Onsager's bound for 43 line charges in a round harmonic trap

43 classical line charges (or point vortices) move in a plane: 30 of kind A (charge q = 1, stiffness s = 1), 8 of kind B (charge q = 2, stiffness s = 2), 2 of kind C (charge q = 1, stiffness s = 4) and 3 of kind D (charge q = 1, stiffness s = 8). A pair at distance r has the energy −qq′ ln r, and the trap gives each particle qsρ²/2, where ρ is its distance from the centre. A charge 4 of the same sign is fixed at the centre. Enclose the lowest energy E₀.

Bounds are rounded outwards (lower ones down, upper ones up). Percentage gaps come from the printed bounds.

Onsager's idea is to smear each charge over a disc of radius a. By Newton's theorem that can only lower the repulsions, and it adds the self-energy q²(1/8 − ½ ln a). The result is a charged fluid, whose energy is convex in its density, so it can't lie below the fluid's equilibrium.

The fluid. A layer that encloses the charge y balances at ρ² = y/s, and adds (y/2)(1 − ln(y/s)) per unit charge, whose integral is y²(3/8 − ¼ ln(y/s)). Stiffer kinds lie inside, with empty gaps between them.
kind | y | ρ | energy
D | 4 to 7 | 0.707 to 0.935 | 11.24
C | 7 to 9 | 1.323 to 1.5 | 2.43
B | 9 to 25 | 2.121 to 3.536 | −160.19
A | 25 to 55 | 5 to 7.416 | −1627.60
The total is −1774.12.

Smearing also raises a particle's trap energy by (1/4)qsa². The two costs are least at a² = q/s, when the disc has the fluid's density, and then total q²(3/8 − ½ ln a). The table uses the unrounded a.
kind | a | cost each | cost in all
A | 1 | 0.375 | 11.25
B | 1 | 1.5 | 12.00
C | 0.5 | 0.72157 | 1.44
D | 0.3536 | 0.89486 | 2.68
Subtracting 27.37 gives E₀ ≥ −1801.49.

The best of 300 numerical descents gives −1801.49 ≤ E₀ ≤ −1798.70. Its particles lie at these ρ:
kind | fluid | crystal | 2a | median distance to the nearest particle of any kind
A | 5.00–7.42 | 15 at 5.70–5.84, 15 at 6.76–6.77 | 2.00 | 1.64
B | 2.12–3.54 | 8 at 2.79–2.86 | 2.00 | 1.86
C | 1.32–1.50 | 2 at 1.32 | 1.00 | 1.28
D | 0.71–0.94 | 3 at 0.82–0.83 | 0.71 | 1.07

Overlapping discs account for 2.9% of the gap (uncertified, from unrounded values): 30 AA pairs within 2.00, the closest at 1.63. The rest is the smeared crystal's energy above the fluid's. Relative to Σq² = 67, the gap is 4.2%. Other shapes, each at its best size, do no better:
smearing | lower bound | gap
hollow rings | −1804.73 | 9.0%
Gaussian clouds | −1802.79 | 6.1%
discs of one radius, 0.844 | −1804.91 | 9.3%